Bottom of the lowest band, from local energies, in a rectangular lattice with plane group pg

A particle in the infinite continuum has H = −∇² + V, where

V = −C₁ + 0.6 C₂ + 0.5 C₃
C₁ = cos x
C₂ = sin x cos y
C₃ = sin 2x sin y

The coordinates are the phases bᵢ·r of the cell's reciprocal basis, so ∇² = ∂x² + 2∂y², with energies in units of ħ²b₁²/2m. Reciprocal vectors G = (h, j) have integer entries, and |G|² = h² + 2j². Bound the least energy E₀, which is measured from V's mean.

Bounds are rounded outwards (lower ones down, upper ones up). Percentages come from the printed numbers.

Term by term V ≥ −(1×1 + 0.6×1 + 0.5×1) = −2.1, and subdividing the cell proves V ≥ v = −1.41. To improve on E₀ ≥ −1.41, write H = (∇ + ∇S)†·(∇ + ∇S) + ε, with S real and periodic. Here ε = V + ∇²S − |∇S|² is the local energy of exp(−S). The first term is nonnegative and annihilates exp(−S), so min ε ≤ E₀ ≤ max ε (Barta).

Build S from C₁, C₂ and C₃. Each symmetrized wave C below has −∇²C = tC, so its coefficient in ∇Cᵢ·∇Cⱼ is that in CᵢCⱼ times (tᵢ + tⱼ − t)/2.

wave | t | size at most
C₁ | 1 | 1
C₂ | 3 | 1
C₃ | 6 | 1
C₄ = sin x sin y | 3 | 1
C₅ = cos 2x | 4 | 1
C₆ = sin 2x cos y | 6 | 1
C₇ = cos 2y | 8 | 1
C₈ = cos x sin 2y | 9 | 1
C₉ = sin 3x sin y | 11 | 1
C₁₀ = cos 2x cos 2y | 12 | 1
C₁₁ = cos 4x | 16 | 1
C₁₂ = cos 3x sin 2y | 17 | 1
C₁₃ = cos 4x cos 2y | 24 | 1

C₁² = 1/2 + (1/2) C₅, so |∇C₁|² = 1/2 − (1/2) C₅
C₁C₂ = (1/2) C₆, so ∇C₁·∇C₂ = −(1/2) C₆
C₁C₃ = (1/2) C₄ + (1/2) C₉, so ∇C₁·∇C₃ = C₄ − C₉
C₂² = 1/4 − (1/4) C₅ + (1/4) C₇ − (1/4) C₁₀, so |∇C₂|² = 3/4 − (1/4) C₅ − (1/4) C₇ + (3/4) C₁₀
C₂C₃ = (1/4) C₈ − (1/4) C₁₂, so ∇C₂·∇C₃ = C₁₂
C₃² = 1/4 − (1/4) C₇ − (1/4) C₁₁ + (1/4) C₁₃, so |∇C₃|² = 3/2 − (1/2) C₇ + (1/2) C₁₁ − (3/2) C₁₃

For S = s₁C₁ + s₂C₂ + s₃C₃, ε has mean −0.5 s₁² − 0.75 s₂² − 1.5 s₃², and its terms include C₁ times −1 − s₁, C₂ times 0.6 − 3 s₂ and C₃ times 0.5 − 6 s₃.

The coefficients −1, 0.2 and 1/12 would make ∇²S cancel V. Tuned for a term-by-term estimate, S = −0.23 C₁ + 0.2 C₂ + 0.083 C₃ gives
ε = −0.0667835 − 0.77 C₁ + 0.002 C₃ + 0.03818 C₄ + 0.03645 C₅ − 0.046 C₆ + 0.0134445 C₇ − 0.03818 C₉ − 0.03 C₁₀ − 0.0034445 C₁₁ − 0.0332 C₁₂ + 0.0103335 C₁₃.
The waves add up to at most 1.0213 in size, so E₀ ≥ −1.089.

Tuned for the true minimum, S = −0.49 C₁ + 0.15 C₂ + 0.08 C₃ gives
ε = −0.146525 − 0.51 C₁ + 0.15 C₂ + 0.02 C₃ + 0.0784 C₄ + 0.125675 C₅ − 0.0735 C₆ + 0.008825 C₇ − 0.0784 C₉ − 0.016875 C₁₀ − 0.0032 C₁₁ − 0.024 C₁₂ + 0.0096 C₁₃.
At (0, π/2), ε ≈ −0.536, and subdivision proves −0.574 ≤ ε ≤ 0.54 everywhere.

Since min ε is concave in S, it can be maximized numerically, and then proved by subdivision. The listed waves join S in order of their terms' sizes in the last ε above. The shortfall is measured from the upper end of −0.4119 ≤ E₀ ≤ −0.4118, which Ritz's method and a Schur complement give in 422 fully symmetric functions (the ground state is positive, so it has that symmetry).

waves in S | rounded coefficients of C₁, C₂, C₃ | E₀ ≥ | relative shortfall | time
C₁, C₂ and C₃ | −0.48, 0.15, 0.080 | −0.572 | 39% | 58 ms
+ C₄, C₅ | −0.67, 0.15, 0.058 | −0.489 | 19% | 56 ms
+ C₆, C₉, C₁₂ | −0.68, 0.17, 0.068 | −0.458 | 11% | 79 ms
+ C₇, C₈, C₁₀, C₁₁, C₁₃ | −0.73, 0.18, 0.071 | −0.441 | 7.1% | 0.1 s
+ 13 more from the previous row's ε | −0.79, 0.18, 0.072 | −0.425 | 3.2% | 0.4 s

Add one wave to C₁, C₂ and C₃ and optimize again, for six of the ten others. C₄ with a rounded coefficient of 0.048 gives E₀ ≥ −0.522 (removing 31% of the shortfall), C₅ with 0.046 gives −0.551 (13%), C₉ with −0.0081 gives −0.519 (33%) and C₁₀ with −0.0042 gives −0.564 (5.0%). C₆ and C₁₂ each remove little or nothing.

Second-order perturbation theory gives −1²×(1/2)/1 − 0.6²×(1/4)/3 − 0.5²×(1/4)/6 ≈ −0.5404, which is provably too low, by about 31% of |E₀|.